A sum of squares for the extended Hubbard model on a tetrahedron

The operator cᵢσ removes an electron of spin σ, with nᵢσ = c†ᵢσcᵢσ and nᵢ = nᵢ↑ + nᵢ↓. Summing over both spins, over all sites and over the bonds 1–2, 1–3, 1–4, 2–3, 2–4, 3–4, H = −Σ t(c†ᵢσcⱼσ + h.c.) + Σ U nᵢ↑nᵢ↓ + Σ V nᵢnⱼ. There are N particles. Enclose the lowest eigenvalue E₀ for
  t = −2; U = 3; V = 1; N = 4

Bounds are rounded outwards (lower ones down, upper ones up). Unless stated otherwise, percentages come from the rounded numbers as printed.

The aim is to write the energy as a constant plus squares A†A, whose means cannot be negative. H is unchanged by complex conjugation, ↑ ↔ ↓ and the site permutations (1 2 3 4) and (1 2). Average the ground state over the group that these generate, and write ≃ between operators that then have equal means. Then H ≃ 48c†₁↑c₂↑ + 12n₁↑n₁↓ + 12n₁↑n₂↑ + 12n₁↑n₂↓. Take
  A₁ = 4c₁↑ + 4c₂↑ + 4c₃↑ + 4c₄↑ + n₄↓c₄↑
    A₁†A₁ = 16n₁↑ + 16n₂↑ + 16n₃↑ + 16n₄↑ + 9n₄↑n₄↓ + (16c†₁↑c₂↑ + 16c†₁↑c₃↑ + 16c†₁↑c₄↑ + 16c†₂↑c₃↑ + 16c†₂↑c₄↑ + 16c†₃↑c₄↑ + 4n₄↓c†₁↑c₄↑ + 4n₄↓c†₂↑c₄↑ + 4n₄↓c†₃↑c₄↑ + h.c.) ≃ 64n₁↑ + 192c†₁↑c₂↑ + 9n₁↑n₁↓ + 24n₁↑c†₁↓c₂↓
  A₂ = 7c†₂↑ − n₁↑c†₂↑ − n₁↓c†₂↑ − 3n₂↓c†₂↑ − n₃↓c†₂↑ − 2n₄↑c†₂↑ − 3n₄↓c†₂↑
    A₂†A₂ = 49 − 13n₁↑ − 13n₁↓ − 49n₂↑ − 33n₂↓ − 13n₃↓ − 24n₄↑ − 33n₄↓ + 2n₁↑n₁↓ + 13n₁↑n₂↑ + 6n₁↑n₂↓ + 2n₁↑n₃↓ + 4n₁↑n₄↑ + 6n₁↑n₄↓ + 13n₁↓n₂↑ + 6n₁↓n₂↓ + 2n₁↓n₃↓ + 4n₁↓n₄↑ + 6n₁↓n₄↓ + 33n₂↑n₂↓ + 13n₂↑n₃↓ + 24n₂↑n₄↑ + 33n₂↑n₄↓ + 6n₂↓n₃↓ + 12n₂↓n₄↑ + 18n₂↓n₄↓ + 4n₃↓n₄↑ + 6n₃↓n₄↓ + 12n₄↑n₄↓ − 2n₁↑n₁↓n₂↑ − 6n₁↑n₂↑n₂↓ − 2n₁↑n₂↑n₃↓ − 4n₁↑n₂↑n₄↑ − 6n₁↑n₂↑n₄↓ − 6n₁↓n₂↑n₂↓ − 2n₁↓n₂↑n₃↓ − 4n₁↓n₂↑n₄↑ − 6n₁↓n₂↑n₄↓ − 6n₂↑n₂↓n₃↓ − 12n₂↑n₂↓n₄↑ − 18n₂↑n₂↓n₄↓ − 4n₂↑n₃↓n₄↑ − 6n₂↑n₃↓n₄↓ − 12n₂↑n₄↑n₄↓ ≃ 49 − 178n₁↑ + 47n₁↑n₁↓ + 85n₁↑n₂↑ + 93n₁↑n₂↓ − 62n₁↑n₁↓n₂↑ − 4n₁↑n₂↑n₃↑ − 30n₁↑n₂↑n₃↓
  A₃ = 3n₂↓ − n₄↑ − n₁↑n₂↓ − 2n₂↑n₂↓ − 2n₂↓n₃↑ − 2n₂↓n₃↓
    A₃² = 9n₂↓ + n₄↑ − 5n₁↑n₂↓ − 8n₂↑n₂↓ − 8n₂↓n₃↑ − 8n₂↓n₃↓ − 6n₂↓n₄↑ + 4n₁↑n₂↑n₂↓ + 4n₁↑n₂↓n₃↑ + 4n₁↑n₂↓n₃↓ + 2n₁↑n₂↓n₄↑ + 8n₂↑n₂↓n₃↑ + 8n₂↑n₂↓n₃↓ + 4n₂↑n₂↓n₄↑ + 8n₂↓n₃↑n₃↓ + 4n₂↓n₃↑n₄↑ + 4n₂↓n₃↓n₄↑ ≃ 10n₁↑ − 8n₁↑n₁↓ − 8n₁↑n₂↑ − 19n₁↑n₂↓ + 32n₁↑n₁↓n₂↑ + 18n₁↑n₂↑n₃↓
  A₄ = 2c†₃↓c†₄↑ + 3c†₄↑c†₄↓ (a Q condition, as squares of pairs c†c† are called)
    A₄†A₄ = 13 − 4n₃↓ − 13n₄↑ − 9n₄↓ + 4n₃↓n₄↑ + 9n₄↑n₄↓ + (6c†₃↓c₄↓ − 6n₄↑c†₃↓c₄↓ + h.c.) ≃ 13 − 26n₁↑ + 12c†₁↑c₂↑ + 9n₁↑n₁↓ + 4n₁↑n₂↓ − 12n₁↑c†₁↓c₂↓
  (Σn − 4) ≃ −4 + 8n₁↑, whose mean is 0
Let W = 4A₁†A₁ + 3A₂†A₂ + 5A₃² + 8A₄†A₄ + 54(Σn − 4), and compare it with the energy term by term:
operator | coefficient in W | in 18H
c†₁↑c₂↑ | 4·192 + 8·12 = 864 | 864
n₁↑n₁↓ | 4·9 + 3·47 + 5·(−8) + 8·9 = 209 | 216
n₁↑n₂↑ | 3·85 + 5·(−8) = 215 | 216
n₁↑n₂↓ | 3·93 + 5·(−19) + 8·4 = 216 | 216
n₁↑ | 4·64 + 3·(−178) + 5·10 + 8·(−26) + 54·8 = −4 | 0
n₁↑c†₁↓c₂↓ | 4·24 + 8·(−12) = 0 | 0
n₁↑n₁↓n₂↑ | 3·(−62) + 5·32 = −26 | 0
n₁↑n₂↑n₃↓ | 3·(−30) + 5·18 = 0 | 0
n₁↑n₂↑n₃↑ | 3·(−4) = −12 | 0
1 | 3·49 + 8·13 + 54·(−4) = 35 | 0
So 18H ≃ W − 35 + 4n₁↑ + 7n₁↑n₁↓ + n₁↑n₂↑ + 26n₁↑n₁↓n₂↑ + 12n₁↑n₂↑n₃↑. As ⟨W⟩ ≥ 0 and products of n's have means in [0, 1] and the other terms in [−½, ½], E₀ ≥ −35/18 ≥ −1.9445.

For an upper bound, take the product (unnormalized; a ket lists its sites' occupations 0, ↑, ↓ or 2, and its own creation operators stand in the order of those sites, ↑ before ↓):
  3|20⟩ − 4|↑↓⟩ + 4|↓↑⟩ + 3|02⟩ on sites 1 and 4, with ⟨c†₁↑c₄↑⟩ = ⟨c†₁↓c₄↓⟩ = −12/25, ⟨n₁↑n₁↓⟩ = ⟨n₄↑n₄↓⟩ = 9/50, ⟨n₁↑⟩ = ⟨n₁↓⟩ = ⟨n₄↑⟩ = ⟨n₄↓⟩ = 1/2, ⟨n₁↑n₄↑⟩ = ⟨n₁↓n₄↓⟩ = 0, ⟨n₁↑n₄↓⟩ = ⟨n₁↓n₄↑⟩ = 8/25
  3|20⟩ − 4|↑↓⟩ + 4|↓↑⟩ + 3|02⟩ on sites 2 and 3, with ⟨c†₂↑c₃↑⟩ = ⟨c†₂↓c₃↓⟩ = −12/25, ⟨n₂↑n₂↓⟩ = ⟨n₃↑n₃↓⟩ = 9/50, ⟨n₂↑⟩ = ⟨n₂↓⟩ = ⟨n₃↑⟩ = ⟨n₃↓⟩ = 1/2, ⟨n₂↑n₃↑⟩ = ⟨n₂↓n₃↓⟩ = 0, ⟨n₂↑n₃↓⟩ = ⟨n₂↓n₃↑⟩ = 8/25
The blocks are created one after another. Between two of them, hopping has mean 0, and densities are independent. This gives 16·(−12/25) = −192/25 from the hopping and 12·(9/50) + 16·(1/2)·(1/2) + 4·(8/25) = 186/25 from the interaction. So ⟨H⟩ = −0.24.

Hence −1.9445 ≤ E₀ ≤ −0.24, a gap of 22% of the energy that the trial state gains by hopping (7.68). Numerically (uncertified) E₀ ≈ −0.6817, so the lower bound has 74% of the slack. Of the unrounded lower bound's slack in the ground state, in shares rounded to add up, the squares in turn hold 8%, 12%, 17%, 44%, and the leftover terms 19%.